A Delsarte–Yudin test of the harmonic frame {0, 1, 3, 9} modulo 13 as a ground state of 1/r⁴ on ℂP³

N = 13 pure states of a system with 4 levels act as classical particles. Unit vectors x and y have the distance r = √(1 − |⟨x,y⟩|²). The energy E sums 1/r⁴ over all 78 pairs, and E₀ is its minimum. The candidate is the states with amplitudes ω^(ja)/√4, where ω = exp(2πi/13), a runs over 0, 1, 3, 9, and j = 0, …, 12.

Bounds are rounded outwards (lower ones down, upper ones up).

Among the a, the differences 1, 2, …, 6 modulo 13 occur 1, 1, 1, 1, 1, 1 times. So |Σ ω^(ja)|² = 3, 3, 3, 3, 3, 3 for j = 1, …, 6, and dividing by 16 gives the squared overlaps.

With t = |⟨x,y⟩|², a pair has f(t) = 1/(1 − t)². The zonal polynomials of ℂP³ are P₁ = (4t − 1)/3, P₂ = (15t² − 10t + 1)/6, P₃ = (56t³ − 63t² + 18t − 1)/10, … Decimals are calculated from unrounded values, and then rounded.
t | partners n | f | P₁ | P₂ | P₃
3/16 | 12 | 256/169 | −1/12 | −89/1536 | 271/5120
So E/N = ½ Σ n f = 1536/169. The candidate's structure factors S_k = 1 + Σ n P_k are S₁ = 0, S₂ = 39/128, S₃ = 2093/1280, so it's a 1-design. Any configuration's S_k are sums of squares, and for h = Σ c_k P_k,
2E/N = 13c₀ − h(1) + Σ n (f − h) + Σ_(k≥1) c_k S_k.
A bound needs h ≤ f and c₁, c₂, … ≥ 0.

Equality needs h to touch f at the candidate's value of t, tangentially. That takes degree 1, which the design's strength covers. At t = 3/16, f = 256/169 and f′ = 8192/2197, so the tangent is h = 3840/2197 + (6144/2197) P₁. The slack f − h = (256/2197)(t − 3/16)²(45 − 32t)/(1 − t)² is nonnegative on [0, 1).

Hence E₀/N ≥ (13c₀ − h(1))/2 = (13 × 3840/2197 − 768/169)/2. Both slack sums vanish exactly on the candidate, so it is a ground state, and 9.08875 ≤ E₀/N ≤ 9.08876. Newton's products have no negative coefficient on P₁, P₂, …, so the proof works for every f with nonnegative derivatives: the candidate is universally optimal in Cohn and Kumar's sense.